Building a superpotential for a harmonic trap with a Gaussian dimple, one function at a time

In the continuum in three dimensions, H = −½∇² + V(r) (ħ = 1, unit mass), with V(r) = r²/2 − e^(−8r²). Bound the lowest level E with ℓ = 3 and with ℓ = 6 by factorizing H. Errors are relative to the kinetic energy.

Bounds are rounded outwards (lower ones down, upper ones up). Errors come from the printed numbers, unless stated otherwise; those marked "under" are worst cases, rounded up.

For ℓ = 3 and any φ(r), let A = d/dr − 4/r + φ. On reduced radial functions H = ½A†A + L, where L = V + ½(φ′ + 8φ/r − φ²), so E ≥ inf L (Barta), as A†A ≥ 0. If the solution of Au = 0 has a finite norm and energy, it gives the upper bound ⟨L⟩. Maximizing inf L is a convex problem. Of 33 candidate terms, each step adds the one that does best and can be rounded and proved in interval arithmetic, with near ties going to the shorter formula. A few of the others, picked by rank, are compared with it, using unrounded and uncertified optima. The tables give each step's bounds, L at a few radii, and the time to round and prove the lower bound. Errors are measured from the middle of the node count's interval.

1. Alone, r/(25 + r²) leaves an error of 7.6%. Using r e^(−0.04r²) instead would make it 1.1 times as large, and using r e^(−0.2r) instead would make it 1.3 times as large. With φ = 30r/(25 + r²), L = 0.5r² + 135/(25 + r²) − 480r²/(25 + r²)² − e^(−8r²) ≥ 4.33, tightest at r ≈ 2.3. Here u = r⁴ (25 + r²)⁻¹⁵.
2. Adding r e^(−0.04r²) removes 24% of the error. That gain would be 28% as large with 1/r, 27% with a constant and 14% with r. With φ = 104r/(25 + r²) − 2.965r e^(−0.04r²), L = 0.5r² − 13.3425e^(−0.04r²) + 0.1186r²e^(−0.04r²) − 4.3956125r²e^(−0.08r²) + 468/(25 + r²) + 308.36r²e^(−0.04r²)/(25 + r²) − 5512r²/(25 + r²)² − e^(−8r²) ≥ 4.37, tightest at r ≈ 0 and 2.4. Here u = r⁴ (25 + r²)⁻⁵² exp(−37.0625e^(−0.04r²)).
3. Adding 1/r removes 37% of the error. That gain would be 101% as large with r e^(−4r²) (a longer formula, which leaves nearly the same error), 98% with a constant and 28% with r. With φ = 106r/(25 + r²) − 3.12r e^(−0.04r²) + 0.002/r, L = 0.006998/r² + 0.5r² − 14.03376e^(−0.04r²) + 0.1248r²e^(−0.04r²) − 4.8672r²e^(−0.08r²) + 476.788/(25 + r²) + 330.72r²e^(−0.04r²)/(25 + r²) − 5724r²/(25 + r²)² − e^(−8r²) ≥ 4.418, tightest at r ≈ 2.0.
4. Adding r/√(25 + r²) removes 99% of the error. That gain would be 98% as large with r. With φ = −17r/(25 + r²) − 0.4r e^(−0.04r²) + 0.0151/r + 10.359r/√(25 + r²), φ′ = 17(5 + r)(r − 5)/(25 + r²)² + (0.032r² − 0.4)e^(−0.04r²) − 0.0151/r² + 258.975/(25 + r²)^(3/2) and L ≥ 4.4988, tightest at r ≈ 1.7 and 2.7.
5. Adding r/(0.25 + r²) removes 92% of the error. That gain would be 99% as large with e^(−r). With φ = −7.4r/(25 + r²) − 0.643r e^(−0.04r²) + 0.037/r + 9.72184r/√(25 + r²) − 0.04844r/(0.25 + r²), φ′ = 7.4(5 + r)(r − 5)/(25 + r²)² + 0.02572(2r² − 25)e^(−0.04r²) − 0.037/r² + 243.046/(25 + r²)^(3/2) + 0.19376(1 + 2r)(2r − 1)/(1 + 4r²)² and L ≥ 4.499857, tightest at r ≈ 1.3, 2.1 and 3.0.

A validated node count gives 4.49994906 < E < 4.49994908, with a kinetic energy near 2.25.
step | lower | error | upper | error | L(0.9) | L(1.6) | L(2) | L(2.6) | L(3) | time
1 | 4.33 | 7.6% | 4.517 | 0.76% | 5.05 | 4.56 | 4.37 | 4.41 | 4.73 | 30 ms
2 | 4.37 | 5.8% | 4.5069 | 0.31% | 5.04 | 4.60 | 4.43 | 4.39 | 4.48 | 70 ms
3 | 4.418 | 3.6% | 4.5033 | 0.15% | 4.790 | 4.489 | 4.419 | 4.524 | 4.708 | 0.1 s
4 | 4.4988 | 0.051% | 4.4999516 | 0.00011% | 4.5244 | 4.4991 | 4.4991 | 4.4989 | 4.4998 | 0.2 s
5 | 4.499857 | 0.0041% | 4.499949133 | 2.8×10⁻⁶% | 4.50302 | 4.499923 | 4.499864 | 4.499902 | 4.499860 | 0.3 s

Refitting without one term multiplies the final unrounded error by 8.6 (r/(25 + r²)), 25 (r e^(−0.04r²)), 38 (1/r), 260 (r/√(25 + r²)) and 12 (r/(0.25 + r²)). At step 5 the dual optimum (uncertified), the lowest-energy distribution that these terms can't rule out, puts probabilities 0.0009, 0.2064, 0.6422 and 0.1505 at r ≈ 0.521, 1.32, 2.09 and 2.98. Its ⟨r⟩ ≈ 2.06 and ⟨V⟩ ≈ 2.25 compare with the true 2.06 and 2.25.

For ℓ = 6, L = V + ½(φ′ + 14φ/r − φ²).

1. Alone, r/√(25 + r²) leaves an error of 3.2%. Using r e^(−0.01r²) instead would make it 1.1 times as large, and using r/(100 + r²) instead would make it 1.1 times as large. With φ = 5.6r/√(25 + r²), L = 0.5r² + 42/√(25 + r²) − 15.68r²/(25 + r²) − 2.8r²/(25 + r²)^(3/2) − e^(−8r²) ≥ 7.38, tightest at r ≈ 2.7. Here u = r⁷ exp(−5.6√(25 + r²)).
2. Adding r removes 17% of the error. That gain would be 111% as large with r e^(−0.04r²) (a longer formula, which leaves nearly the same error). With φ = 4.4r/√(25 + r²) + 0.24r, L = 1.8 + 0.4712r² + 33/√(25 + r²) − 1.056r²/√(25 + r²) − 9.68r²/(25 + r²) − 2.2r²/(25 + r²)^(3/2) − e^(−8r²) ≥ 7.4, tightest at r ≈ 0 and 2.9. Here u = r⁷ exp(−0.12r² − 4.4√(25 + r²)).
3. Adding r e^(−4r²) removes 99.97% of the error. That gain would be 99.8% as large with e^(−2r). With φ = 0.001r/√(25 + r²) + 0.99983r + 0.134r e^(−4r²), L = 7.498725 + 0.00016998555r² + 0.0075/√(25 + r²) − 0.00099983r²/√(25 + r²) − 0.0000005r²/(25 + r²) − 0.0005r²/(25 + r²)^(3/2) + 1.005e^(−4r²) − 0.66997722r²e^(−4r²) − 0.000134r²e^(−4r²)/√(25 + r²) − e^(−8r²) − 0.008978r²e^(−8r²) ≥ 7.499973, tightest at r ≈ 1.3 and 3.0.

A validated node count gives 7.49999992 < E < 7.49999994, with a kinetic energy near 3.75.
step | lower | error | upper | error | L(2) | L(2.2) | L(2.7) | L(3.2) | L(4) | time
1 | 7.38 | 3.2% | 7.514 | 0.37% | 7.56 | 7.48 | 7.38 | 7.50 | 8.27 | 40 ms
2 | 7.4 | 2.7% | 7.5044 | 0.12% | 7.637 | 7.551 | 7.415 | 7.442 | 7.943 | 60 ms
3 | 7.499973 | 0.00072% | 7.499999931 | under 3×10⁻⁷% | 7.500042 | 7.500020 | 7.499981 | 7.499980 | 7.500087 | 0.1 s

These factorizations alone put the excitation energy between 3.00002 and 3.00015.